Local-energy lower bounds in the ³Pᵉ sector of (p̄, p̄, ⁷Li)

Particles 1 and 2 are antiprotons of mass 1, and 3 is a ⁷Li nucleus of mass 6.963, idealized as nonrelativistic point charges in continuous space. With ħ, e and the antiproton's mass set to 1,
H = p₁²/2 + p₂²/2 + p₃²/13.926 − 3/r₁ − 3/r₂ + 1/r₁₂,
where r₁ and r₂ are measured from particle 3 and p₃ = −p₁ − p₂.
The ³Pᵉ sector has L = 1, even parity and antisymmetry in the positions of 1 and 2. It has no s orbitals, so its continuum starts at E∞ = −0.98372158…, the 2p energy of (p̄, ⁷Li), whose reduced mass is about 0.8744. Bound the bottom E₁ of its spectrum from below without knowing any higher level, with gaps relative to the binding energy B = E∞ − E₁.

Bounds and the final range are rounded outwards (lower ends down, upper ends up). Gaps come from the printed numbers.

Barta's inequality. Every function of the sector with L_z = 1 is A times a function of r₁, r₂, r₁₂, with wⱼ = xⱼ + iyⱼ and A = w₁z₂ − z₁w₂. Take φ = N exp(−S) with N = A, which needn't be normalizable. Writing ψ = φf gives ⟨H⟩ = ∫ |φ|² Σᵢ|∇ᵢf|²/(2mᵢ) + ⟨Hφ/φ⟩, so E₁ is at least the infimum of the local energy Hφ/φ = V + Σᵢ(ΔᵢS − |∇ᵢS|² + 2∇ᵢS·∇ᵢN/N)/(2mᵢ), as the kinetic energy annihilates N. The poles of the potential V cancel if S's slope in each distance is exactly that pair's reduced mass times its attraction, divided by 1 plus the order of N's zero where that pair meets, here (6963/7963) × 3/2 and −0.5 × 1/2. That gives S₀ ≈ 1.31163r₁ + 1.31163r₂ − 0.25r₁₂ and, with θᵢ the angle at particle i,
Hφ/φ ≈ −2.02994 + 0.32791 cos θ₁ + 0.32791 cos θ₂ − 0.24707 cos θ₃.
This is least on a straight line, since a stationary triangle would need all three cosines' coefficients to share a strict sign. With particle 1, 2 or 3 in the middle it is −2.27701, −2.27701 or −1.12705, so E₁ ≥ −2.278. Dropping the repulsion and p₃² gives −2.25, which is better. From above, 145 Hylleraas terms give E₁ ≤ −1.566753, which sets the scale B ≈ 0.5830.

Cubic corrections. Take S = S₀ + P/(ℓ² + r₁² + r₂²) with ℓ = 3, where the cubic P leaves those slopes unchanged wherever two particles meet. Hφ/φ is concave in P, so the best P solves a convex problem. Its terms were dropped one at a time, always the one least missed on a sample of triangles. The table admits them in the reverse order, and gives the best bound so far:
term added | E₁ ≥ | gap/B
r₁₂² | −2.278 | 1.2
(r₁³ + r₂³) | −1.97 | 0.69
(r₁ + r₂)(r₁r₂ − r₁₂²) | −1.831 | 0.45
[r₁r₂(r₁ + r₂ − r₁₂) + r₁₂(r₁² + r₂²)/2] | −1.825 | 0.44
r₁₂³ | −1.717 | 0.26
(r₁² + r₂²) | −1.689 | 0.21
With all the terms, ℓ = 1 gives −1.723, ℓ = 8 gives −1.735 and ℓ = 20 gives −1.905.

Certificates. Clearing denominators turns Hφ/φ − E into a polynomial of degree 11, and its Bernstein coefficients are checked to be nonnegative on boxes of size and shape that cover all triangles, however large. With P's coefficients rounded, which can cost a little,
P = 0.75r₁₂² − 0.47(r₁³ + r₂³) proves E₁ ≥ −1.975;
P = 0.62r₁₂² − 0.23(r₁³ + r₂³) − 0.066(r₁ + r₂)(r₁r₂ − r₁₂²) proves E₁ ≥ −1.833;
P = 0.494(r₁² + r₂²) + 0.41r₁₂² − 0.395(r₁³ + r₂³) − 0.117r₁₂³ − 0.214(r₁ + r₂)(r₁r₂ − r₁₂²) + 0.233[r₁r₂(r₁ + r₂ − r₁₂) + r₁₂(r₁² + r₂²)/2] proves E₁ ≥ −1.69. On a few triangles, the local energy of S₀ compares as follows with that for the last P, whose three parts use the unrounded slopes:
r₁, r₂, r₁₂ | Hφ/φ for S₀ | S's three slopes | V | terms linear in S | quadratic term | Hφ/φ
1, 2, 2 | −1.72 | 1.31, 1.16, −0.0414 | −4.00 | 4.17 | −1.76 | −1.59
1, 2, 3 | −1.13 | 1.34, 1.19, −0.0165 | −4.167 | 4.310 | −1.566 | −1.423
1, 5, 4 | −2.28 | 1.33, 0.892, 0.0300 | −3.35 | 3.48 | −1.63 | −1.50
1, 5, 6 | −1.13 | 1.37, 0.906, 0.0230 | −3.433 | 3.551 | −1.415 | −1.297
3, 4, 5 | −1.57 | 1.17, 1.00, 0.0565 | −1.55 | 1.40 | −1.44 | −1.59
4, 5, 1 | −2.28 | 1.19, 1.04, −0.161 | −0.35 | 0.52 | −1.66 | −1.49

What holds the cubic bound down at ℓ = 3. The dual optimum (uncertified) is a distribution over the triangles where Hφ/φ is least, here with r₁ ≤ r₂. Each row merges nearby triangles and shows the heaviest:
weight | r₁, r₂, r₁₂
66% | 2.20, 2.20, 3.48
20% | 0.64, 1.57, 0.93 (flat)
9% | infinitely large, as ≈ 0 : 1.00 : 1.00 (flat)
5% | infinitely large, as 1.00 : 1.00 : ≈ 0 (flat)
< 1% | all others

Higher degrees. Take S = S₀ + P/(ℓ² + r₁² + r₂²)ⁿ, with P of degree 2n + 1 and ℓ from a coarse scan:
n | coefficients | ℓ | E₁ ≥ | gap/B | seconds
1 | 6 | 3 | −1.689 | 0.21 | 0.5
2 | 23 | 3 | −1.5817 | 0.026 | 2
3 | 55 | 2 | −1.56914 | 0.0041 | 10
4 | 106 | 2 | −1.567136 | 6.6e-4 | 40
So −1.567136 ≤ E₁ ≤ −1.566753. The binding energy lies between 0.583031 and 0.583415.